Relaxation rate of a birth–death process with saturable gain

A count n = 0, 1, 2, … rises by one at rate b(n) = 0.25n(n − 1) + 0.5(n + 1)/(n + 6) (pairwise autocatalysis + saturable gain) and falls by one at rate d(n) = 0.1n(n − 1)(n − 2) + 4n/(n² + 1) (three-body loss + substrate-inhibited removal). Bound the generator's gap Δ, with no cut-off on n.

Bounds are rounded outwards (lower ones down, upper ones up), and the constant B in Hardy's inequality is rounded up. Percentages come from the printed bounds.

For any observable f, the differences f(n+1) − f(n) decay under a tridiagonal matrix whose row n is −d(n), a(n) = b(n) + d(n+1), −b(n+1). Constants drop out, so its lowest level is Δ. A positive trial vector with successive ratios v(n) gives Chen's Barta-type bound Δ ≥ inf κ(n), κ = a(n) − d(n)/v(n−1) − b(n+1)v(n).
With v = 1, κ = (3n⁸ + 37n⁷ + 93n⁶ − 193n⁵ − 603n⁴ − 1512n³ − 2863n² − 1882n + 1630)/[10(n + 7)(n + 6)(n² + 1)(n² + 2n + 2)], and runs 163/84, −0.945, −0.835, 0.0134, 1.41, 3.36, …. Its least value is at n = 1, and gives no bound.
With v = 11/10, κ runs 1.93, −0.832, −0.861, −0.148, 1.18, 3.20, …. Its least value is at n = 2, and gives no bound.

From π(n+1)/π(n) = b(n)/d(n+1), the equilibrium π runs 0.954, 0.040, 0.0035, …, with median 0. Hardy's inequality gives Δ ≥ 1/(4B), where B is the largest product of a tail's probability and the resistance Σ1/(πb) between it and the median. From the unrounded π, the largest is 0.00260 × 598 for n ≥ 3. So Δ ≥ 1/(4 × 1.56) ≥ 0.160.

To force κ ≥ x, take p(n) = b(n+1)v(n) from the pivots p(n) = a(n) − x − b(n)d(n)/p(n−1). Long values of b, d and a are shown to five digits, but used unrounded:
n | b | d | a | p at x = 0.46, rounded down | at 0.47, up
0 | 1/12 | 0 | 25/12 | 1.623 | 1.614
1 | 1/7 | 2 | 61/35 | 1.106 | 1.096
2 | 0.6875 | 1.6 | 2.4875 | 1.032 | 1.014
3 | 31/18 | 1.8 | 5.0634 | 1.599 | 1.537
4 | 3.25 | 284/85 | 521/52 | 2.768 | 2.485
5 | 58/11 | 88/13 | 7294/407 | 4.566 | 3.089
6 | 187/24 | 468/37 | 29.352 | 7.307 | −3.023
7 | 281/26 | 21.56 | 44.9 | 12.55 | –
8 | 401/28 | 2216/65 | 65.160 | 25.79 | –
9 | 55/3 | 50.839 | 90.729 | – | –
As p(8) ≥ b(9), continue with v = 1. Then κ(9 + j) − 0.46 ≥ (15j⁸ + 1265j⁷ + 46117j⁶ + 949603j⁵ + 12082757j⁴ + 97289132j³ + 484001585j² + 1359373134j + 1648442510)/[50(j + 16)(j + 15)(j² + 18j + 82)(j² + 20j + 101)] ≥ 0, so Δ ≥ 0.46. The pivot −3.023 shows that a finite block has a level at or below 0.47, so Δ ≤ 0.47.

The same two tests, with x optimized:
pivots kept | tail v | Δ ≥ | Δ ≤ | width over the best upper bound | seconds
2 | 1 | none | 1.36 | – | 0.4
3 | 1 | 0.0133 | 0.844 | 180% | 0.4
5 | 1 | 0.297 | 0.520 | 48% | 0.4
7 | 1 | 0.4537 | 0.4680 | 3.1% | 0.3
9 | 1 | 0.46141 | 0.46218 | 0.17% | 0.3
10 | 1 | 0.461671 | 0.46184 | 0.037% | 0.5
12 | 1 | 0.461728 | 0.461735 | 0.0015% | 0.5

So 0.461728 ≤ Δ ≤ 0.461735, a width of 0.0015% of the upper bound. Hardy reaches 35% of that bound. The test function n has ⟨b⟩/Var n ≈ 0.0960/0.0916, about 2.27 times that bound (uncertified).